A Delsarte–Yudin test of the axes through an eigenspace embedding of the Taylor graph of Conway's group Co3 as a ground state of 1/(r² + 2) on ℝP²²

N = 276 undirected axes in ℝ²³ act as classical particles. Two at an angle θ have the distance r = sin θ. The energy E sums 1/(r² + 2) over all 37950 pairs, and E₀ is its minimum. The candidate is the axes through the vertices of the Taylor graph of Conway's group Co3, which is distance-regular with intersection array {275, 112, 1; 1, 112, 275}, projected on the eigenspace 55 of its adjacency matrix and normalized.

Bounds are rounded outwards (lower ones down, upper ones up).

A vertex has 275, 275, 1 others at graph distances 1, 2, 3. The eigenvalue equation for the inner products t_i at distance i reads 275t₁ = 55, 1 + 162t₁ + 112t₂ = 55t₁, 112t₁ + 162t₂ + t₃ = 55t₂, so they are 1/5, −1/5, −1. Their squares sum to 24 over all vertices, which confirms the dimension 552/24 = 23. Opposite points share an axis, so the counts at ± each inner product are added and halved.

With t = cos²θ, a pair has f(t) = 1/(3 − t). The zonal polynomials of ℝP²² are P₁ = (23t − 1)/22, P₂ = (225t² − 50t + 1)/176, P₃ = (8091t³ − 3915t² + 405t − 5)/4576, … Decimals are calculated from unrounded values, and then rounded.
t | partners n | f | P₁ | P₂ | P₃
1/25 | 275 | 25/74 | −1/275 | −1/275 | 2663/2234375
So E/N = ½ Σ n f = 6875/148. The candidate's structure factors S_k = 1 + Σ n P_k are S₁ = 0, S₂ = 0, S₃ = 10788/8125, so it's a 2-design. Any configuration's S_k are sums of squares, and for h = Σ c_k P_k,
2E/N = 276c₀ − h(1) + Σ n (f − h) + Σ_(k≥1) c_k S_k.
A bound needs h ≤ f and c₁, c₂, … ≥ 0.

Equality needs h to touch f at the candidate's value of t, tangentially. That takes degree 1, which the design's strength covers. At t = 1/25, f = 25/74 and f′ = 625/5476, so the tangent is h = 10650/31487 + (6875/62974) P₁. The slack f − h = (625/5476)(t − 1/25)²/(3 − t) is nonnegative on [0, 1).

Hence E₀/N ≥ (276c₀ − h(1))/2 = (276 × 10650/31487 − 1225/2738)/2. Both slack sums vanish exactly on the candidate, so it is a ground state, and 46.4527027 ≤ E₀/N ≤ 46.4527028. Newton's products have no negative coefficient on P₁, P₂, …, so the proof works for every f with nonnegative derivatives: the candidate is universally optimal in Cohn and Kumar's sense.